Raising a lower bound a few Pauli strings at a time: two empty orbitals and two lone pairs of BeF⁻ at 2.90 Å

BeF⁻, with its nuclei 2.90 Å apart along z. We keep 4 electrons in 4 localized RHF/cc-pVDZ orbitals, and freeze the other 10. Filled in the mean field: 1 = py(F), 2 = s(Be). Empty: 3 = px(Be), 4 = py(Be).

Let a_p and b_p remove an up and a down electron from orbital p, and E_pq = a_p†a_q + b_p†b_q. Then H = Σ h_pq E_pq + ½ Σ (pq|rs) (E_pq E_rs − δ_qr E_ps) is defined by these rounded integrals, with h_pq = h_qp and (pq|rs) = (qp|rs) = (rs|pq). Any others are set to zero. That can drop small repulsion integrals, apart from their mean field, which we add to h. With that and the rounding, this H is only a model of the active space. Energies are in millihartree.
h11 = −1345, h22 = −788, h33 = −674, h44 = −673, h14 = 37
(11|11) = 852, (11|22) = 160, (11|33) = 173, (11|44) = 175, (22|22) = 340, (22|33) = 335, (22|44) = 335, (33|33) = 365, (33|44) = 326, (44|44) = 365
(14|14) = 4, (23|23) = 71, (24|24) = 71, (34|34) = 19
(11|14) = −47, (22|14) = 7, (33|14) = 6, (44|14) = 8
(12|24) = 3

Number the spin orbitals so that c_p = a_p and c_(p+4) = b_p. The Jordan–Wigner transformation gives each a qubit, with c_j = Z_1⋯Z_(j−1)(X_j + iY_j)/2, so that its occupation is (1 − Z_j)/2. Then H is the average of this sum and its image under the exchange of up and down, j ↔ j + 4:
−1578 + 413 Z1 − 141 Z2 − 297.5 Z3 − 298.5 Z4 + 80 Z1Z2 + 86.5 Z1Z3 + 85.5 Z1Z4 + 213 Z1Z5 + 80 Z1Z6 + 86.5 Z1Z7 + 87.5 Z1Z8 + 132 Z2Z3 + 132 Z2Z4 + 85 Z2Z6 + 167.5 Z2Z7 + 167.5 Z2Z8 + 153.5 Z3Z4 + 91.25 Z3Z7 + 163 Z3Z8 + 91.25 Z4Z8 − 2 Y1Z3Y4 − 3 Y1Z2Y4 − 2 X1Z3X4 − 3 X1Z2X4 + 29 Y1Z2Z3Y4 + 29 X1Z2Z3X4 + 17.75 Y2Y3Y6Y7 + 35.5 Y2Y3X6X7 + 17.75 X2X3X6X7 + 4.75 Y3Y4Y7Y8 + 9.5 Y3Y4X7X8 + 4.75 X3X4X7X8 + 23.5 Y1Z2Z3Y4Z5 + 23.5 X1Z2Z3X4Z5 + 1.5 Y1Y2Y6Z7Y8 + 1.5 Y1Y2X6Z7X8 − 3.5 Y1Z2Z3Y4Z6 − 3 Y1Z2Z3Y4Z7 − 4 Y1Z2Z3Y4Z8 + 1.5 X1X2Y6Z7Y8 + 1.5 X1X2X6Z7X8 − 3.5 X1Z2Z3X4Z6 − 3 X1Z2Z3X4Z7 − 4 X1Z2Z3X4Z8 + 17.75 Y2Z3Y4Y6Z7Y8 + 35.5 Y2Z3Y4X6Z7X8 + 17.75 X2Z3X4X6Z7X8 + Y1Z2Z3Y4Y5Z6Z7Y8 + 2 Y1Z2Z3Y4X5Z6Z7X8 + X1Z2Z3X4X5Z6Z7X8

E₀ is the lowest energy of this finite-basis H for N↑ = 2 up and N↓ = 2 down electrons. ⟨H⟩ is linear in the moments, the expectation values of Pauli strings. As H is real, we can take the state to be real. Then strings with an odd number of Y's have moment zero, and so do those that change N↑ by an odd number. We also average the state over the exchange, so that images have the same moment. Minimizing ⟨H⟩ over all values of the moments that meet a chosen set of necessary conditions is a semidefinite program, and gives a lower bound (the moment or sum-of-squares hierarchy, or bootstrap).

The conditions that we impose are:
- Box bounds: every moment is within ±1.
- The square O†O has ⟨O†O⟩ ≥ 0 for every real combination O of the operators in a chosen basis, so that their moment matrix ⟨A†B⟩ is positive semidefinite. The basis can hold 1 and any string that is quadratic in the fermions: a single Z, or X or Y on each of two qubits with Z's between them, times i if it has one Y. The matrix has two blocks: mixed, for those that change N↑ by one, and same-spin, for the others. A moment enters the program when it first appears in H or in a condition, so a larger basis can bring new unknowns. So we test a candidate on the known part of its matrix, leaving out the operators whose products with it are new moments.
- Sum rules: ⟨(2N↑ − 4)P⟩ = ⟨(2N↓ − 4)P⟩ = 0 for every operator P that the basis can hold, where 2N↑ = 4 − Z1 − Z2 − Z3 − Z4 and 2N↓ = 4 − Z5 − Z6 − Z7 − Z8.

This H is small enough to diagonalize, so we do that first. To make a trial state, we take the main kets of the exact lowest state, and optimize and round their amplitudes. This trial state, which we don't normalize, gives an upper bound. Its kets give the qubits in order, with Z = 1 on 0 and Z = −1 on 1.
ψ = 10|11001100⟩ − 2|10101010⟩ − 2|10011001⟩
Its energy is U ≈ −2462.519, and its correlation energy, counted from its first ket, is 29. By the gap we mean U minus the lower bound, and by a gain or loss a rise or fall of the lower bound. We also use E₀ to judge our progress and decide when to stop.

We start with these operators in the basis:
Block same-spin: 1, Z1, Z2, Z3, Z4, Z5, Z6, Z7, Z8
The bound is then −2737.7.

At each step we look for single operators or small groups that would rule out the current minimizer, and shortlist them, mainly by cheap estimates that use ψ. We try each candidate by solving again, and keep the one that raises the bound most per operator. Those that we show or work through are picked afterwards: the winner, and a sample that favours large gains and violations. Choices are made before rounding, and ties or very near ties are broken arbitrarily. Gains, losses and computed bounds follow from the rounded gaps, so a very small gain or loss shows as zero. Moments, matrix entries, weights and other diagnostics are each rounded from unrounded values, so they can disagree in the last digits, or show as zero when small. Numbers are computed in floating point unless they are called proved. Proved bounds are rounded outwards, and the windows between them come from the printed numbers, as do percentages. By the minimizer we mean the optimal moments, taken near their analytic centre if they aren't unique.

In tables, O combines the new operators, and perhaps some already in the basis, so that its square has a negative average at the minimizer.

Step 1. The gap is 275.2. We try 13 candidates, and show 9.
The off-diagonal moments that lower the minimizer's energy most, relative to ψ, are ⟨Y1Z2Z3Y4⟩ = −1 (0.00 in ψ; coefficient 29 in ⟨H⟩, counting every term with this moment), ⟨X1Z2Z3X4⟩ = −1 (0.00 in ψ; coefficient 29 in ⟨H⟩) and ⟨Y1Z2Z3Y4Z5⟩ = −1 (0.00 in ψ; coefficient 23.5 in ⟨H⟩).
add | O | ⟨O†O⟩ | in ψ | gain
iY1Z2Z3X4 | iY1Z2Z3X4 − 0.9 Z6 − 0.8 Z4 + 0.7 Z1 | −1.7 | 1.6 | 51.5
Y1Z2Z3Y4 | Y1Z2Z3Y4 + Z2 + 1 | −3.0 | 1.3 | 79.1
X1Z2Z3X4 | X1Z2Z3X4 + Z2 + 1 | −3.0 | 1.3 | 79.1
iX1Z2Z3Y4 | iX1Z2Z3Y4 + 0.9 Z6 + 0.8 Z4 − 0.7 Z1 | −1.7 | 1.6 | 51.5
Y5Z6Z7Y8 | Y5Z6Z7Y8 + Z6 + 1 | −3.0 | 1.3 | 79.1
X5Z6Z7X8 | X5Z6Z7X8 + Z6 + 1 | −3.0 | 1.3 | 79.1
iX5Z6Z7Y8 | iX5Z6Z7Y8 + 0.9 Z2 + 0.8 Z8 − 0.7 Z5 | −1.7 | 1.6 | 51.5
Y1Z2Z3Z4Y5, iY1Z2Z3Z4Z5Z6Z7X8, X4Z5Z6Z7X8 | Y1Z2Z3Z4Y5 − iY1Z2Z3Z4Z5Z6Z7X8 − X4Z5Z6Z7X8 | −3.0 | 3.0 | 4.0
Y3Z4Z5Z6Y7, iX4Y5, X4Z5Z6Z7X8 | X4Z5Z6Z7X8 − 0.7 Y3Z4Z5Z6Y7 + 0.7 iX4Y5 | −0.82 | 2.1 | 8.8
We keep Y1Z2Z3Y4.

The dual solution is a certificate: it writes ⟨H⟩ as the bound plus nonnegative terms, such as weighted squares. A term's slack is its value in ψ, so the slacks add up to the gap and show where the bound, or ψ, falls short. In a tight certificate, an operator's square can therefore have a large weight only if the operator nearly annihilates ψ. A certificate's split into squares isn't unique, so squares that we quote in different places can come from different splits.

Step 2. The gap is 196.1. We try 12 candidates, and show 7.
(a) The minimizer has ⟨X1Z3X4⟩ = −1 (0.00 in ψ; coefficient −2 in ⟨H⟩), ⟨X1Z2Z3X4Z6⟩ = 1 (0.00 in ψ; coefficient −3.5 in ⟨H⟩) and ⟨Z2Z6⟩ = 0.96. For O = Z2 − X5Z6Z7X8 − Z6,
⟨O†O⟩ = 3 − 2⟨X1Z2Z3X4Z6⟩ − 2⟨Z2Z6⟩ + 2⟨X1Z3X4⟩ = 3.00 − 2.00 − 1.92 − 2.00 = −2.92, against 1.0 in ψ.
Adding X5Z6Z7X8 would constrain ⟨X1Z2Z3X4Z5⟩, ⟨Y1Z2Z3Y4X5Z6Z7X8⟩, ⟨X1Z2Z3X4Z8⟩, ⟨X1Z3X4⟩ and 3 more, whose box-bound terms have slack 27 + 2 + 1 + 1 + 1 = 32. It gains 19.9.
(b) The minimizer has ⟨Y1Z2Z3Y4Z5⟩ = 0.99 (0.00 in ψ; coefficient 23.5 in ⟨H⟩) and ⟨X1Z2Z3X4⟩ = −0.66 (0.00 in ψ; coefficient 29 in ⟨H⟩). For O = Z5 − 0.8 Y1Z2Z3Y4 + 0.6 iY5Z6Z7X8,
⟨O†O⟩ = 2 − 1.6⟨Y1Z2Z3Y4Z5⟩ + 1.2⟨X1Z2Z3X4⟩ = 2.00 − 1.58 − 0.79 = −0.37, against 2.0 in ψ.
Adding iY5Z6Z7X8 gains 5.8.
Gains from other candidates: X1Z2Z3X4 → 18.7; iX5Z6Z7Y8 → 5.8; Y3Z4Z5Z6Y7, iX3Z4Z5Z6Y7 and X4Z5Z6Z7X8 → 6.3; X3Z4Z5Z6X7, iX3Z4Z5Z6Y7 and Y4Z5Z6Z7Y8 → 6.3; iX3Z4Z5Z6Z7Y8, iY4Z5Z6X7 and Y4Z5Z6Y7 → 6.3.
We keep X5Z6Z7X8. The new certificate has X5Z6Z7X8 in the square of Z4 + 0.98 Z2 − 0.38 X5Z6Z7X8 − 1.05 + …, with weight 36, and its cross terms with X5Z6Z7X8 supply all of the coefficient 29 of ⟨X1Z2Z3X4⟩ in ⟨H⟩.

Step 3. The gap is 176.2. We try 13 candidates, and show 10.
(a) The minimizer has ⟨X1Z2Z3X4Z5⟩ = −0.93 (0.00 in ψ; coefficient 23.5 in ⟨H⟩), ⟨X1Z2Z3X4⟩ = 0.56 (0.00 in ψ; coefficient 29 in ⟨H⟩), ⟨Y1Z2Z3Y4X5Z6Z7X8⟩ = −0.38 (0.00 in ψ; coefficient 2 in ⟨H⟩) and ⟨Z4⟩ = 0.83. For O = Z1 − 0.9 iY1Z2Z3X4 + 0.9 X5Z6Z7X8 + 0.8 Y1Z2Z3Y4,
⟨O†O⟩ = 3.26 − 1.8⟨X1Z2Z3X4⟩ + 1.8⟨X1Z2Z3X4Z5⟩ − 1.44⟨Z4⟩ + 1.44⟨Y1Z2Z3Y4X5Z6Z7X8⟩ = 3.26 − 1.01 − 1.67 − 1.20 − 0.55 = −1.17, against 1.9 in ψ.
Adding iY1Z2Z3X4 gains 16.4.
(b) The minimizer has ⟨X1Z2Z3X4X5Z6Z7X8⟩ = −1 (0.00 in ψ; coefficient 1 in ⟨H⟩). For O = X1Z2Z3X4 + X5Z6Z7X8 − 0.8,
⟨O†O⟩ = 2.64 + 2⟨X1Z2Z3X4X5Z6Z7X8⟩ − 3.2⟨X1Z2Z3X4⟩ = 2.64 − 2.00 − 1.79 = −1.15, against 2.6 in ψ.
Adding X1Z2Z3X4 would constrain ⟨X1Z2Z3X4X5Z6Z7X8⟩ and ⟨Z1Z4⟩, whose box-bound terms have slack 1 + 0 = 1. It gains 0.7. The new minimizer satisfies this square mainly by moving ⟨X1Z2Z3X4X5Z6Z7X8⟩ from −1 to −0.39.
Gains from other candidates: iY1Z2Z3X4 and X1Z2Z3X4 → 18.9; iX1Z2Z3Y4 → 15.8; iY2Z3X4, X2Z3X4 and X6Z7X8 → 14.0; iY5Z6Z7X8 → 15.8; Y5Z6Z7Y8 → 0.7; Y5Z6Z7Y8 and iX5Z6Z7Y8 → 18.9; iX5Z6Z7Y8 → 16.4; Y3Z4Z5Z6Z7Y8, iX3Z4Z5Z6Z7Y8 and iY4Z5Z6X7 → 7.8.
We keep iY1Z2Z3X4.

Step 4. The gap is 159.8. We try 12 candidates, and show 7.
Terms with most slack, taking at most one from each block: the square of Z2 + 0.88 Z6 + 0.65 Z8 + 0.65 Z7 + … with weight 104 has 23; 36(1 + ⟨Y2Y3X6X7⟩) has 22.
Off the diagonal, the energy is lowered most by ⟨Y2Y3X6X7⟩ = −1 (−0.37 in ψ; coefficient 35.5 in ⟨H⟩), ⟨Y2Z3Y4X6Z7X8⟩ = −1 (−0.37 in ψ; coefficient 35.5 in ⟨H⟩) and ⟨Y2Y3Y6Y7⟩ = −1 (−0.37 in ψ; coefficient 17.75 in ⟨H⟩).
The minimizer has ⟨Y2Z3Y4X6Z7X8⟩ = −1 (−0.37 in ψ; coefficient 35.5 in ⟨H⟩) and ⟨Z2⟩ = −0.99. For O = X6Z7X8 + 0.7 Y2Z3Y4 − 0.7 iY6Z7X8,
⟨O†O⟩ = 1.98 + 1.4⟨Y2Z3Y4X6Z7X8⟩ + 1.4⟨Z2⟩ = 1.98 − 1.40 − 1.39 = −0.81, against 0.27 in ψ.
Adding Y2Z3Y4, iY6Z7X8 and X6Z7X8 would bring in the new moments ⟨Y1Z2Z3X4Y6Z7X8⟩, ⟨Y1Z2Z3Y4X6Z7X8⟩ and ⟨X1Z2Z3X4Y6Z7Y8⟩, and constrain ⟨Y2Z3Y4X6Z7X8⟩, whose box-bound term has slack 22. They gain 25.9, though none of them helps alone.
Other candidates:
add | O | ⟨O†O⟩ | in ψ | gain
X1Z2Z3X4 | X1Z2Z3X4 + 0.9 X5Z6Z7X8 − 0.8 Y1Z2Z3Y4 | −1.4 | 1.0 | 2.5
X1Z2Z3X4, Y5Z6Z7Y8 | Y1Z2Z3Y4 − X1Z2Z3X4 + Y5Z6Z7Y8 − X5Z6Z7X8 | −5.3 | 0.30 | 3.1
X2Z3X4, Y6Z7Y8, iX6Z7Y8 | Y6Z7Y8 + 0.7 X2Z3X4 + 0.7 iX6Z7Y8 | −0.81 | 0.27 | 25.9
iY5Z6Z7X8 | Z2 − 0.6 Z1 − 0.6 Z5 − 0.6 X5Z6Z7X8 + 0.5 iY5Z6Z7X8 + 0.2 Y1Z2Z3Y4 | −0.070 | 0.45 | 1.2
Y5Z6Z7Y8 | Y5Z6Z7Y8 + 0.9 Y1Z2Z3Y4 − 0.8 X5Z6Z7X8 | −1.4 | 1.0 | 1.6
iX3Z4Z5Z6Z7Y8, iY4Z5Z6X7, Y4Z5Z6Y7 | iY4Z5Z6X7 + 0.7 iX3Z4Z5Z6Z7Y8 − 0.7 Y4Z5Z6Y7 | −0.70 | 0.79 | 4.6
We keep Y2Z3Y4, iY6Z7X8 and X6Z7X8.

Step 5. The gap is 133.9. We try 19 candidates, and show 9.
(a) The minimizer has ⟨Y3Y4X7X8⟩ = −1 (0.07 in ψ; coefficient 9.5 in ⟨H⟩) and ⟨Z4⟩ = 0.87. For O = iY3Z4Z5Z6Z7X8 + 0.8 iX4Z5Z6Y7 − 0.7 Y3Z4Z5Z6Z7Y8,
⟨O†O⟩ = 2.13 + 1.6⟨Y3Y4X7X8⟩ − 1.4⟨Z4⟩ = 2.13 − 1.60 − 1.22 = −0.69, against 1.0 in ψ.
Adding iY3Z4Z5Z6Z7X8, Y3Z4Z5Z6Z7Y8 and iX4Z5Z6Y7 would constrain ⟨Y3Y4X7X8⟩, whose box-bound term has slack 10. They gain 4.1.
(b) The minimizer has ⟨X2Z3X4X6Z7X8⟩ = −1 (−0.37 in ψ; coefficient 17.75 in ⟨H⟩) and ⟨Z2⟩ = −0.92. For O = X6Z7X8 + 0.7 X2Z3X4 − 0.7 iY6Z7X8,
⟨O†O⟩ = 1.98 + 1.4⟨X2Z3X4X6Z7X8⟩ + 1.4⟨Z2⟩ = 1.98 − 1.40 − 1.29 = −0.71, against 0.27 in ψ.
Adding X2Z3X4 would bring in the new moment ⟨X1Z2Z3X4X6Z7X8⟩, and constrain ⟨X2Z3X4X6Z7X8⟩, whose box-bound term has slack 11. It gains 10.0.
Gains from other candidates: X1Z2Z3X4 and Y5Z6Z7Y8 → 3.4; iX1Z2Z3Y4 → 0.3; Y5Y6 → 1.4; Y5Z6Z7Y8 → 1.1; Y6Z7Y8 → 9.9; X3Z4Z5Z6X7, iY4Z5Z6Z7X8 and Y4Z5Z6Z7Y8 → 4.1; X3Z4Z5Z6Z7X8, iX3Z4Z5Z6Z7Y8 and iY4Z5Z6X7 → 4.1.
We keep X2Z3X4. The new certificate has X2Z3X4 in the square of X6Z7X8 − 0.86 iY6Z7X8 + 0.34 Y2Z3Y4 + 0.17 X2Z3X4, with weight 53, and its cross terms with X2Z3X4 supply all of the coefficient 17.75 of ⟨X2Z3X4X6Z7X8⟩ in ⟨H⟩.

Step 6. The gap is 123.9. We try 20 candidates, and show 8.
(a) The minimizer has ⟨Y3Y4X7X8⟩ = −1 (0.07 in ψ; coefficient 9.5 in ⟨H⟩) and ⟨Z4⟩ = 0.86. For O = Y4Z5Z6Z7Y8 − 0.8 X3Z4Z5Z6X7 − 0.6 iX4Z5Z6Z7Y8,
⟨O†O⟩ = 2 + 1.6⟨Y3Y4X7X8⟩ − 1.2⟨Z4⟩ = 2.00 − 1.60 − 1.03 = −0.63, against 1.0 in ψ.
Adding X3Z4Z5Z6X7, Y4Z5Z6Z7Y8 and iX4Z5Z6Z7Y8 would constrain ⟨Y3Y4X7X8⟩, whose box-bound term has slack 10. They gain 4.3.
(b) The minimizer has ⟨Y2Z3Y4Y6Z7Y8⟩ = −1 (−0.37 in ψ; coefficient 17.75 in ⟨H⟩). For O = Y6Z7Y8 + 0.8 Y2Z3Y4 − 0.6 iY6Z7X8,
⟨O†O⟩ = 2 + 1.6⟨Y2Z3Y4Y6Z7Y8⟩ − 1.2⟨Z4⟩ = 2.00 − 1.60 − 1.03 = −0.63, against 0.30 in ψ.
Adding Y6Z7Y8 would bring in the new moment ⟨Y1Z2Z3Y4Y6Z7Y8⟩, and constrain ⟨Y2Z3Y4Y6Z7Y8⟩, whose box-bound term has slack 11. It gains 8.0.
Gains from other candidates: Y1Y2, X1X2 and Y6Z7Y8 → 13.9; X1X2 → 1.5; X1Z2Z3X4 → 2.8; Y5Z6Z7Y8 → 1.0; iX5Z6Z7Y8 → 1.0; Y3Z4Z5Z6Y7, X4Z5Z6Z7X8 and iX4Z5Z6Z7Y8 → 4.3.
We keep Y6Z7Y8. To see why Y6Z7Y8 and iY6Z7X8 go together, note that Y6Z7Y8|11001100⟩ = iY6Z7X8|11001100⟩. So this ket of ψ is annihilated by Y6Z7Y8 − iY6Z7X8. Its square averages to 0.15 in ψ, against 1.0 for Y6Z7Y8 alone. The new certificate has Y6Z7Y8 in the square of iY6Z7X8 − 0.77 X6Z7X8 − 0.59 Y2Z3Y4 − 0.47 Y6Z7Y8 + …, with weight 32, and its cross terms with Y6Z7Y8 supply all of the coefficient 17.75 of ⟨Y2Z3Y4Y6Z7Y8⟩ in ⟨H⟩.

Step 7. The gap is 115.9. We try 39 candidates, and show 5.
Terms with most slack: 36(1 + ⟨Y2Y3X6X7⟩) has 22; the square of Z3 + Z4 + 0.93 Z7 − 1.58 + … with weight 118 has 22; 18(1 + ⟨Y2Y3Y6Y7⟩) has 11.
Off the diagonal, the energy is lowered most by ⟨Y2Y3X6X7⟩ = −1 (−0.37 in ψ; coefficient 35.5 in ⟨H⟩), ⟨Y2Y3Y6Y7⟩ = −1 (−0.37 in ψ; coefficient 17.75 in ⟨H⟩) and ⟨X2X3X6X7⟩ = −1 (−0.37 in ψ; coefficient 17.75 in ⟨H⟩).
Gains from some candidates: Y1Y2 → 3.0; X1Z2Z3X4 → 3.0; iY3Z4Z5Z6X7, X3Z4Z5Z6X7 and Y4Z5Z6Z7Y8 → 3.7; Y3Z4Z5Z6Z7Y8, iX3Z4Z5Z6Z7Y8 and iY4Z5Z6X7 → 3.7; iX3Z4Z5Z6Z7Y8, iY4Z5Z6X7 and Y4Z5Z6Y7 → 3.7.
A larger group can help where its members can't. So when progress is slow, we may also add many of a block's operators at once, and repeatedly drop those that the certificate needs least. Of the groups along the way that are small enough for one step (never over 14) and keep over 15% of the gain that the pruning starts with, we take the one that gains most per operator. Blocks that lack fewer than four operators are left out. A dash means that the operators added gain too little to be worth pruning, or that pruning left no such group. In block mixed the pruning starts from only 40 of the missing operators.
block | missing operators | gain from all | group left by pruning | its gain | per operator
same-spin | 40 | 75.9 | Y2Y3, X2X3, Y6Y7, X6X7, iX6Y7 | 48.2 | 9.6
mixed | 64 | 115.9 | iY1Z2Z3Z4X5, Y1Z2Z3Z4Y5, iY1Z2Z3Z4Z5Z6Z7X8, X1Z2Z3Z4X5, iX1Z2Z3Z4Y5, X2Z3Z4Z5X6, iX2Z3Z4Z5Y6, iY3Z4Z5Z6X7, Y3Z4Z5Z6Y7 | 66.0 | 7.3
We keep Y2Y3, X2X3, Y6Y7, X6X7 and iX6Y7.

Step 8. The gap is 67.7. We try 20 candidates, and show 7.
Terms with most slack: the square of Z4 + Z2 + 0.98 Z3 − 1.54 + … with weight 112 has 21; 10(1 + ⟨Y3Y4X7X8⟩) has 10.
Off the diagonal, the energy is lowered most by ⟨Y3Y4X7X8⟩ = −1 (0.07 in ψ; coefficient 9.5 in ⟨H⟩), ⟨Y2Y3X6X7⟩ = −0.61 (−0.37 in ψ; coefficient 35.5 in ⟨H⟩), ⟨Y2Z3Y4X6Z7X8⟩ = −0.61 (−0.37 in ψ; coefficient 35.5 in ⟨H⟩) and ⟨X1Z2Z3X4Z5⟩ = −0.23 (0.00 in ψ; coefficient 23.5 in ⟨H⟩).
Gains from some candidates: Y1Y2 and X1X2 → 6.0; X1X2 → 2.9; Y5Y6 → 2.8; Y5Y6 and X5X6 → 5.9; Y5Z6Z7Y8 → 2.2; X5X6 → 2.6; iY3Z4Z5Z6X7, Y3Z4Z5Z6Y7 and X4Z5Z6Z7X8 → 3.6.
We again add many operators at once and prune them. In block mixed the pruning starts from only 40 of the missing operators.
block | missing operators | gain from all | group left by pruning | its gain | per operator
same-spin | 35 | 27.7 | Y3Y4, X3X4, Y7Y8, X7X8 | 18.9 | 4.7
mixed | 64 | 67.7 | iY1Z2Z3Z4X5, Y1Z2Z3Z4Y5, X1Z2Z3Z4X5, iX1Z2Z3Z4Y5, X1Z2Z3Z4Z5Z6Z7X8 | 26.3 | 5.3
We keep iY1Z2Z3Z4X5, Y1Z2Z3Z4Y5, X1Z2Z3Z4X5, iX1Z2Z3Z4Y5 and X1Z2Z3Z4Z5Z6Z7X8.

Step 9. The gap is 41.4. We try 30 candidates, and show 10.
Terms with most slack: 10(1 + ⟨Y3Y4X7X8⟩) has 10; 4.8(1 + ⟨Y3Y4Y7Y8⟩) has 5.
(a) The minimizer has ⟨Y3Y4X7X8⟩ = −1 (0.07 in ψ; coefficient 9.5 in ⟨H⟩) and ⟨Z3⟩ = 0.87. For O = iY3Z4Z5Z6Z7X8 + 0.8 iX4Z5Z6Y7 + 0.7 X3Z4Z5Z6Z7X8,
⟨O†O⟩ = 2.13 + 1.6⟨Y3Y4X7X8⟩ − 1.4⟨Z3⟩ = 2.13 − 1.60 − 1.22 = −0.69, against 1.0 in ψ.
Adding iY3Z4Z5Z6Z7X8, X3Z4Z5Z6Z7X8 and iX4Z5Z6Y7 would bring in 6 new moments, and constrain ⟨Y3Y4X7X8⟩, whose box-bound term has slack 10.2. They gain 4.7, though none of them helps alone.
(b) The minimizer has ⟨X1X2X6Z7X8⟩ = −1 (0.00 in ψ; coefficient 1.5 in ⟨H⟩), ⟨X1Z3X4⟩ = −0.45 (0.00 in ψ; coefficient −2 in ⟨H⟩) and ⟨X2Z3X4X6Z7X8⟩ = −0.63. For O = X6Z7X8 + 0.9 X1X2 + 0.7 X2Z3X4,
⟨O†O⟩ = 2.3 + 1.8⟨X1X2X6Z7X8⟩ + 1.4⟨X2Z3X4X6Z7X8⟩ + 1.26⟨X1Z3X4⟩ = 2.30 − 1.80 − 0.88 − 0.57 = −0.95, against 1.8 in ψ.
Adding X1X2 would bring in the new moments ⟨X1Z2Z3X4X5X6⟩, ⟨X1X2Y6Y7⟩ and ⟨X1X2X6X7⟩, and constrain ⟨X1X2Y6Z7Y8⟩ and ⟨X1X2X6Z7X8⟩, whose box-bound terms have slack 1.5 + 1.5 = 3.0. It gains 3.6.
Gains from other candidates: Y1Y2 and X1X2 → 6.6; iY2X3 → 1.6; Y5Y6 → 3.1; Y5Y6 and X5X6 → 6.2; Y5Z6Z7Y8 → 1.0; iY6X7 → 1.6; iY4Z5Z6Z7X8 → 1.0; iX4Z5Z6Z7Y8 → 1.0.
We keep X1X2. The new certificate has X1X2 in the square of iY6Z7X8 − 0.71 X2Z3X4 − 0.62 Y6Z7Y8 − 0.62 X6Z7X8 − 0.09 X1X2 + …, with weight 14, and its cross terms with X1X2 supply all of the coefficient 1.5 of ⟨X1X2X6Z7X8⟩ in ⟨H⟩.

Step 10. The gap is 37.8. We try 30 candidates, and show 6.
Off the diagonal, the energy is lowered most by ⟨Y3Y4X7X8⟩ = −1 (0.07 in ψ; coefficient 9.5 in ⟨H⟩), ⟨Y3Y4Y7Y8⟩ = −1 (0.07 in ψ; coefficient 4.75 in ⟨H⟩) and ⟨X3X4X7X8⟩ = −1 (0.07 in ψ; coefficient 4.75 in ⟨H⟩).
add | O | ⟨O†O⟩ | in ψ | gain
Y1Y2 | Y6Z7Y8 + 0.8 Y1Y2 − 0.7 iY6Z7X8 | −0.69 | 0.83 | 3.0
Y5Y6, iX5Y6 | Y5Y6 + 0.7 Y2Z3Y4 + 0.7 iX5Y6 | −0.81 | 0.58 | 2.8
iY1Z2Z3Z4Z5Z6Z7X8 | Y1Z2Z3Z4Y5 − iY1Z2Z3Z4Z5Z6Z7X8 + iX1Z2Z3Z4Y5 + X1Z2Z3Z4Z5Z6Z7X8 | −0.35 | 0 | 1.0
Y4Y5 | X1Z2Z3Z4Z5Z6Z7X8 − Y4Y5 + 0.9 Y1Z2Z3Z4Y5 + 0.9 iX1Z2Z3Z4Y5 | −0.19 | 2.0 | 1.0
iY4Z5Z6Z7X8 | iX1Z2Z3Z4Y5 + 0.7 Y1Z2Z3Z4Y5 + 0.7 iY4Z5Z6Z7X8 | −0.81 | 0.58 | 0.9
iX4Z5Z6Z7Y8 | iY1Z2Z3Z4X5 + 0.7 Y1Z2Z3Z4Y5 + 0.7 iX4Z5Z6Z7Y8 | −0.81 | 0.58 | 0.9
We keep Y1Y2. The new certificate has Y1Y2 in the square of iY6Z7X8 − 0.69 X2Z3X4 − 0.62 Y6Z7Y8 − 0.08 Y1Y2 + …, with weight 15, and its cross terms with Y1Y2 supply all of the coefficient 1.5 of ⟨Y1Y2Y6Z7Y8⟩ in ⟨H⟩.

Step 11. The gap is 34.8. We try 31 candidates, and show 8.
(a) The minimizer has ⟨X1Z2Z3X4X5Z6Z7X8⟩ = −1 (0.00 in ψ; coefficient 1 in ⟨H⟩) and ⟨Z1⟩ = −0.99. For O = X1Z2Z3X4 − 0.7 iY1Z2Z3X4 + 0.7 X5Z6Z7X8,
⟨O†O⟩ = 1.98 + 1.4⟨Z1⟩ + 1.4⟨X1Z2Z3X4X5Z6Z7X8⟩ = 1.98 − 1.39 − 1.40 = −0.81, against 0.58 in ψ.
Adding X1Z2Z3X4 would constrain ⟨X1Z2Z3X4X5Z6Z7X8⟩, whose box-bound term has slack 1.0. It gains 2.2.
(b) The minimizer has ⟨Y1Z2Z3Y4Y5Z6Z7Y8⟩ = −1 (0.00 in ψ; coefficient 1 in ⟨H⟩). For O = iY1Z2Z3Z4X5 + 0.7 Y1Z2Z3Z4Y5 + 0.7 iX4Z5Z6Z7Y8,
⟨O†O⟩ = 1.98 + 1.4⟨Z1⟩ + 1.4⟨Y1Z2Z3Y4Y5Z6Z7Y8⟩ = 1.98 − 1.39 − 1.40 = −0.81, against 0.58 in ψ.
Adding iX4Z5Z6Z7Y8 would bring in the new moment ⟨X1Z2Z3Y4X5Z6Z7Y8⟩, and constrain ⟨Y1Z2Z3Y4Y5Z6Z7Y8⟩, whose box-bound term has slack 1.0. It gains 0.9.
Gains from other candidates: iX1Y2 → 0.0; X1Z2Z3X4 and Y5Z6Z7Y8 → 3.5; Y5Y6, iX5Y6 and iX6Z7Y8 → 1.5; iY1Z2Z3Z4Z5Z6Z7X8 → 1.0; iY3Z4Z5Z6Z7X8, X3Z4Z5Z6Z7X8 and iX4Z5Z6Y7 → 4.7; iY4Z5Z6Z7X8 → 1.0.
We keep X1Z2Z3X4. Note that X1Z2Z3X4|11001100⟩ = iY1Z2Z3X4|11001100⟩. So this ket of ψ is annihilated by X1Z2Z3X4 − iY1Z2Z3X4. Its square averages to 0 in ψ, against 1.0 for X1Z2Z3X4 alone. The new certificate has X1Z2Z3X4 in the square of Z8 + Z6 + 0.97 Z7 + 0.42 iY1Z2Z3X4 − 0.32 X1Z2Z3X4 + …, with weight 50.

Step 12. The gap is 32.6. We try 31 candidates, and show 7.
add | O | ⟨O†O⟩ | in ψ | gain
iY2X3 | Y2Y3 − 0.8 iY2X3 + 0.6 Y6Y7 | −0.15 | 0.074 | 1.6
Y3Y4, X3X4, Y7Y8 | Y7Y8 + 0.9 Y3Y4 + 0.9 X3X4 | −2.2 | 1.5 | 7.4
Y3Y4, iY7X8, X7X8 | X7X8 + 0.8 Y3Y4 + 0.7 iY7X8 | −0.70 | 1.0 | 4.7
iX5Z6Z7Y8 | Y1Z2Z3Y4 + X5Z6Z7X8 − 0.8 X1Z2Z3X4 + 0.8 iX5Z6Z7Y8 | −0.40 | 0.32 | 0.3
iY6X7 | Y6Y7 − 0.8 iY6X7 + 0.6 Y2Y3 | −0.15 | 0.074 | 1.6
iX3Z4Z5Z6Z7Y8, iY4Z5Z6X7, Y4Z5Z6Y7 | iY4Z5Z6X7 + 0.8 iX3Z4Z5Z6Z7Y8 − 0.7 Y4Z5Z6Y7 | −0.70 | 1.0 | 4.7
iX4Z5Z6Z7Y8 | iY1Z2Z3Z4X5 + 0.7 Y1Z2Z3Z4Y5 + 0.7 iX4Z5Z6Z7Y8 | −0.82 | 0.58 | 1.0
We keep Y3Y4, X3X4 and Y7Y8. Note that Y3Y4|11001100⟩ = −X3X4|11001100⟩. So this ket of ψ is annihilated by Y3Y4 + X3X4. Its square averages to 0.30 in ψ, against 1.0 for Y3Y4 alone. The new certificate has Y3Y4 in the square of X3X4 + 0.73 Y7Y8 + 0.5 Y3Y4, with weight 6.5, and its cross terms with Y3Y4 supply all of the coefficient 4.75 of ⟨Y3Y4Y7Y8⟩ in ⟨H⟩.

If a square averages to −v at the minimizer, forcing it up to zero should raise the bound by about kv²/2, where k is its stiffness. A new operator often gains more than that, since it allows other squares too. One extra solve gives the stiffness of every square: 1/k = gᵀ(∇²Φ)⁻¹g, where g is the gradient of that average with respect to the independent moments, and Φ = −μ Σ log det is the interior-point solver's barrier, summed over the blocks and scalar inequalities, at the central path's point with μ = gap/200. These estimates can be a poor guide, so we leave them out at steps where box bounds account for much of the gap.

Step 13. The gap is 25.19. We try 31 candidates, and show 8.
Terms with most slack: the square of X3X4 + 0.73 Y7Y8 + 0.5 Y3Y4 with weight 6.5 has 7; 4.8(1 + ⟨X3X4X7X8⟩) has 5.
(a) The minimizer has ⟨X3X4X7X8⟩ = −1 (0.07 in ψ; coefficient 4.75 in ⟨H⟩), ⟨Y3Y4X7X8⟩ = −0.88 (0.07 in ψ; coefficient 9.5 in ⟨H⟩) and ⟨Z3Z4⟩ = 0.72. For O = X7X8 + 0.9 Y3Y4 + 0.9 X3X4,
⟨O†O⟩ = 2.62 + 1.8⟨Y3Y4X7X8⟩ + 1.8⟨X3X4X7X8⟩ − 1.62⟨Z3Z4⟩ = 2.62 − 1.58 − 1.80 − 1.17 = −1.93, against 1.5 in ψ.
Adding X7X8 would bring in the new moments ⟨Y1Y2X7X8⟩, ⟨Y1Z2Z3Y4X7X8⟩ and ⟨X1X2X7X8⟩, and give the enlarged matrix the lowest eigenvalue −1.1, whose eigenvector's square has stiffness 99, which suggests a gain of 60, except that a gain can't exceed the gap. It gains 8.99.
(b) The minimizer has ⟨Y1Z2Z3Y4Y5Z6Z7Y8⟩ = −1 (0.00 in ψ; coefficient 1 in ⟨H⟩) and ⟨Z1⟩ = −1.00. For O = iY1Z2Z3Z4X5 + 0.7 Y1Z2Z3Z4Y5 + 0.7 iX4Z5Z6Z7Y8,
⟨O†O⟩ = 1.98 + 1.4⟨Z1⟩ + 1.4⟨Y1Z2Z3Y4Y5Z6Z7Y8⟩ = 1.98 − 1.40 − 1.40 = −0.82, against 0.58 in ψ.
Adding iX4Z5Z6Z7Y8 would bring in the new moment ⟨X1Z2Z3Y4X5Z6Z7Y8⟩, and give eigenvalue −0.48 and stiffness 16, so we expect 1.8. It gains 0.97.
Gains from other candidates: iX1Z2Z3Y4 → 1.20; iY5Z6Z7X8 → 0.45; iY6X7 → 1.64; iY7X8 → 3.31; X3Z4Z5Z6Z7X8, iY4Z5Z6X7 and Y4Z5Z6Y7 → 2.34; iY4Z5Z6Z7X8 and Y4Z5Z6Z7Y8 → 0.53.
We keep X7X8. Note that X7X8|11001100⟩ = −Y7Y8|11001100⟩. So this ket of ψ is annihilated by X7X8 + Y7Y8. Its square averages to 0.30 in ψ, against 1.0 for X7X8 alone. The new certificate has X7X8 in the square of Y3Y4 + X3X4 + Y7Y8 + X7X8, with weight 2.4, and its cross terms with X7X8 supply all of the coefficient 4.75 of ⟨X3X4X7X8⟩ in ⟨H⟩.

Step 14. The gap is 16.20. We try 31 candidates.
Off the diagonal, the energy is lowered most by ⟨Y2Y3Y6Y7⟩ = −0.65 (−0.37 in ψ; coefficient 17.75 in ⟨H⟩), ⟨X2Z3X4X6Z7X8⟩ = −0.65 (−0.37 in ψ; coefficient 17.75 in ⟨H⟩), ⟨Y2Z3Y4X6Z7X8⟩ = −0.44 (−0.37 in ψ; coefficient 35.5 in ⟨H⟩) and ⟨Y2Z3Y4Y6Z7Y8⟩ = −0.51 (−0.37 in ψ; coefficient 17.75 in ⟨H⟩).
As a check, we then solve for each operator not yet in block same-spin, with these gains: iY1X2 → 0.01; iY1Z2X3 → 0.01; Y1Z2Y3 → 0.00; iX1Y2 → 0.14; X1Z2X3 → 0.00; iX1Z2Y3 → 0.01; iX1Z2Z3Y4 → 1.24; iY2X3 → 1.60; iY2Z3X4 → 0.18; iX2Y3 → 0.00; iX2Z3Y4 → 1.29; iY3X4 → 0.00; iX3Y4 → 0.00; iY5X6 → 0.03; Y5Y6 → 0.17; iY5Z6X7 → 0.01; Y5Z6Y7 → 0.00; iY5Z6Z7X8 → 0.42; Y5Z6Z7Y8 → 1.36; X5X6 → 0.01; iX5Y6 → 0.02; X5Z6X7 → 0.00; iX5Z6Y7 → 0.01; iX5Z6Z7Y8 → 0.34; iY6X7 → 1.67; iX6Z7Y8 → 1.71; iY7X8 → 0.00; iX7Y8 → 0.00.
The best of these is also the best of our candidates. We keep iX6Z7Y8. Note that iX6Z7Y8|11001100⟩ = −X6Z7X8|11001100⟩. So this ket of ψ is annihilated by iX6Z7Y8 + X6Z7X8. Its square averages to 0.15 in ψ, against 1.0 for iX6Z7Y8 alone. The new certificate has iX6Z7Y8 in the square of X6Z7X8 + 0.88 iX6Z7Y8 + 0.4 Y6Z7Y8 + 0.39 Y2Z3Y4 + …, with weight 22.

Step 15. The gap is 14.49. We try 30 candidates, and show 8.
add | lowest eigenvector of the enlarged matrix | eigenvalue −v | eigenvector's square in ψ | k | kv²/2 | gain
iX1Z2Z3Y4 | 0.8 Y1Z2Z3Y4 + 0.5 iX1Z2Z3Y4 + 0.3 X5Z6Z7X8 − 0.1 X1Z2Z3X4 + … | −0.13 | 0.12 | 31 | 0.26 | 1.18
iY2X3 | 0.7 Y2Y3 − 0.5 iY2X3 + 0.5 Y6Y7 − 0.2 X6X7 + … | −0.10 | 0.030 | 540 | 2.7 | 1.96
Y5Z6Z7Y8 | 0.6 Y5Z6Z7Y8 − 0.5 iY1Z2Z3X4 + 0.5 Y1Z2Z3Y4 + 0.3 X1Z2Z3X4 + … | −0.37 | 0.28 | 35 | 2.4 | 1.44
iY6X7 | 0.7 Y6Y7 + 0.5 Y2Y3 − 0.5 iY6X7 − 0.2 X2X3 + … | −0.10 | 0.031 | 550 | 2.8 | 2.05
iY1Z2Z3Z4Z5Z6Z7X8, Y1Z2Z3Z4Z5Z6Z7Y8, X4X5 | 0.7 Y1Z2Z3Z4Z5Z6Z7Y8 − 0.5 X4X5 − 0.5 iY1Z2Z3Z4Z5Z6Z7X8 − 0.05 iX1Z2Z3Z4Y5 + … | −0.31 | 0.40 | 25 | 1.2 | 0.60
iY1Z2Z3Z4Z5Z6Z7X8, iX4Y5 | 0.7 iY1Z2Z3Z4Z5Z6Z7X8 − 0.6 X1Z2Z3Z4Z5Z6Z7X8 + 0.3 iX4Y5 − 0.07 iY1Z2Z3Z4X5 + … | −0.12 | 0.11 | 39 | 0.28 | 0.61
Y1Z2Z3Z4Z5Z6Z7Y8, X4X5, iX4Y5 | 0.7 X4X5 − 0.5 Y1Z2Z3Z4Z5Z6Z7Y8 − 0.5 iX4Y5 + 0.03 iX1Z2Z3Z4Y5 + … | −0.41 | 0.29 | 30 | 2.5 | 1.13
iX4Z5Z6Z7Y8 | 0.7 iY1Z2Z3Z4X5 + 0.5 iX4Z5Z6Z7Y8 + 0.3 Y1Z2Z3Z4Y5 − 0.3 X1Z2Z3Z4X5 + … | −0.48 | 0.28 | 26 | 3.0 | 0.97
We keep iY6X7.

Step 16. The gap is 12.44. We try 31 candidates, and show 6.
add | eigenvector | −v | in ψ | k | kv²/2 | gain
iX1Z2Z3Y4 | 0.8 Y1Z2Z3Y4 + 0.5 iX1Z2Z3Y4 + 0.3 X5Z6Z7X8 − 0.1 X1Z2Z3X4 + … | −0.12 | 0.11 | 37 | 0.27 | 1.09
Y5Z6Z7Y8 | 0.6 Y5Z6Z7Y8 + 0.5 Y1Z2Z3Y4 − 0.5 iY1Z2Z3X4 + 0.2 X1Z2Z3X4 + … | −0.38 | 0.27 | 39 | 2.8 | 1.40
Y1Z2Z3Z4Z5Z6Z7Y8, iX1Z2Z3Z4Z5Z6Z7Y8, X4X5 | 0.7 Y1Z2Z3Z4Z5Z6Z7Y8 − 0.5 X4X5 + 0.5 iX1Z2Z3Z4Z5Z6Z7Y8 − 0.03 iX1Z2Z3Z4Y5 + … | −0.41 | 0.29 | 34 | 2.9 | 1.13
Y1Z2Z3Z4Z5Z6Z7Y8, iY4X5, X4X5 | 0.7 X4X5 − 0.5 Y1Z2Z3Z4Z5Z6Z7Y8 + 0.5 iY4X5 + 0.04 iX1Z2Z3Z4Y5 + … | −0.32 | 0.39 | 29 | 1.5 | 0.64
Y1Z2Z3Z4Z5Z6Z7Y8, X4X5, iX4Y5 | 0.7 X4X5 − 0.5 Y1Z2Z3Z4Z5Z6Z7Y8 − 0.5 iX4Y5 + 0.03 iX1Z2Z3Z4Y5 + … | −0.41 | 0.29 | 34 | 2.9 | 1.13
iX4Z5Z6Z7Y8 | 0.7 iY1Z2Z3Z4X5 + 0.5 iX4Z5Z6Z7Y8 + 0.3 Y1Z2Z3Z4Y5 − 0.3 X1Z2Z3Z4X5 + … | −0.48 | 0.28 | 30 | 3.5 | 0.97
We keep Y5Z6Z7Y8.

Step 17, showing only what we keep:
step | gap | add | O | ⟨O†O⟩ | in ψ | gain
17 | 11.04 | iX1Z2Z3Y4 | Y1Z2Z3Y4 + iX1Z2Z3Y4 + Z5 + 1 | −0.066 | 0 | 0.68

Step 18. The gap is 10.36. We try 43 candidates, and show 6.
Terms with most slack: the square of Z3 + 0.98 Z7 − 0.95 Z8 − 0.93 Z4 + … with weight 2.6 has 2.9.
Off the diagonal, the energy is lowered most by ⟨Y2Y3X6X7⟩ = −0.47 (−0.37 in ψ; coefficient 35.5 in ⟨H⟩), ⟨Y2Z3Y4X6Z7X8⟩ = −0.47 (−0.37 in ψ; coefficient 35.5 in ⟨H⟩), ⟨Y3Y4X7X8⟩ = −0.16 (0.07 in ψ; coefficient 9.5 in ⟨H⟩) and ⟨Y2Y3Y6Y7⟩ = −0.47 (−0.37 in ψ; coefficient 17.75 in ⟨H⟩).
Gains from some candidates: iY1X2, iX1Y2 and iX2Z3Y4 → 0.00; iY2Z3X4 → 0.00; iY2Z3X4 and iX2Z3Y4 → 0.00; iY5X6 and X5X6 → 0.00; iY4X5, Y4Y5 and Y4Z5Z6Z7Y8 → 0.01; iY4Z5Z6Z7X8, X4Z5Z6Z7X8 and iX4Z5Z6Z7Y8 → 0.01.
We again add many operators at once and prune them. In block mixed the pruning starts from only 40 of the missing operators.
block | missing operators | gain from all | group left by pruning | its gain | per operator
same-spin | 24 | 0.01 | – | – | –
mixed | 59 | 10.33 | iY2Z3Z4Z5X6, Y4Z5Z6Z7Y8, X4Z5Z6Z7X8, iX4Z5Z6Z7Y8 | 2.85 | 0.71
We keep iY2Z3Z4Z5X6, Y4Z5Z6Z7Y8, X4Z5Z6Z7X8 and iX4Z5Z6Z7Y8.

Steps 19 to 21, showing only what we keep:
step | gap | add | O | ⟨O†O⟩ | in ψ | gain
19 | 7.51 | Y3Z4Z5Z6Y7, X3Z4Z5Z6X7, iX3Z4Z5Z6Y7 | iX3Z4Z5Z6Y7 − 0.5 Y3Z4Z5Z6Y7 + 0.5 X3Z4Z5Z6X7 + 0.4 iY2Z3Z4Z5X6 | −0.21 | 0.012 | 3.62
20 | 3.89 | iX3Y4, iX7Y8 | Y3Y4 − iX3Y4 + Y7Y8 − iX7Y8 | −0.32 | 0.30 | 0.89
21 | 3.00 | iX2Z3Z4Z5Y6, iY4Z5Z6Z7X8 | iY4Z5Z6Z7X8 − 0.5 Y4Z5Z6Z7Y8 + 0.5 X4Z5Z6Z7X8 + 0.4 iX2Z3Z4Z5Y6 | −0.088 | 0.012 | 1.29

With 40 operators added, the bound is −2464.230 and the gap is 1.711. We stop here to keep the program small.

Gains from completing one block: same-spin → 1.140; mixed → 1.685.
Putting every allowed operator into the basis would leave a gap of 0.026.

To see which of the first 18 choices still matter, we take each out of the final basis in turn:
operators | gain when added | loss if removed now
Y1Z2Z3Y4 | 79.1 | 1.98
X5Z6Z7X8 | 19.9 | 0.016
iY1Z2Z3X4 | 16.4 | 0.889
Y2Z3Y4, iY6Z7X8, X6Z7X8 | 25.9 | 11.78
X2Z3X4 | 10.0 | 0.174
Y6Z7Y8 | 8.0 | 3.10
Y2Y3, X2X3, Y6Y7, X6X7, iX6Y7 | 48.2 | 39.3
iY1Z2Z3Z4X5, Y1Z2Z3Z4Y5, X1Z2Z3Z4X5, iX1Z2Z3Z4Y5, X1Z2Z3Z4Z5Z6Z7X8 | 26.3 | 25.67
X1X2 | 3.6 | 3.05
Y1Y2 | 3.0 | 3.05
X1Z2Z3X4 | 2.2 | 1.55
Y3Y4, X3X4, Y7Y8 | 7.4 | 4.97
X7X8 | 8.99 | 0.194
iX6Z7Y8 | 1.71 | 0.391
iY6X7 | 2.05 | 0.267
Y5Z6Z7Y8 | 1.40 | 0.017
iX1Z2Z3Y4 | 0.68 | 1.028
iY2Z3Z4Z5X6, Y4Z5Z6Z7Y8, X4Z5Z6Z7X8, iX4Z5Z6Z7Y8 | 2.85 | 8.65

The sum-of-squares certificate for the conditions that we chose, rounded to rational numbers and verified in exact arithmetic, proves E₀ ≥ −2464.230. These are some of its main squares:
weight | operator | slack
67 | X6X7 + 0.9 iX6Y7 + 0.26 Y2Y3 − 0.14 Y6Y7 + … | 0.39
57 | X1Z2Z3Z4X5 − 0.95 iX1Z2Z3Z4Y5 − 0.94 iY1Z2Z3Z4X5 − 0.89 Y1Z2Z3Z4Y5 + … | 0.01
33 | Z8 + 0.97 Z6 + 0.93 Z7 − 0.94 + … | 0.18
25 | iX3Z4Z5Z6Y7 + 0.49 X3Z4Z5Z6X7 − 0.48 Y3Z4Z5Z6Y7 + 0.48 iY2Z3Z4Z5X6 + … | 0.31
23 | Y6Z7Y8 − 0.92 iY6Z7X8 + 0.39 X2Z3X4 + 0.14 X6Z7X8 + … | 0.13
21 | X6Z7X8 + 0.92 iX6Z7Y8 + 0.39 Y2Z3Y4 + 0.03 Y1Y2 + … | 0.14

With the trial state, we have proved −2464.230 ≤ E₀ ≤ −2462.518, a window of 1.712, or 5.9% of ψ's correlation energy. Our earlier diagonalization gave E₀ ≈ −2462.544, so the lower bound is off by 1.686 and the upper by 0.026.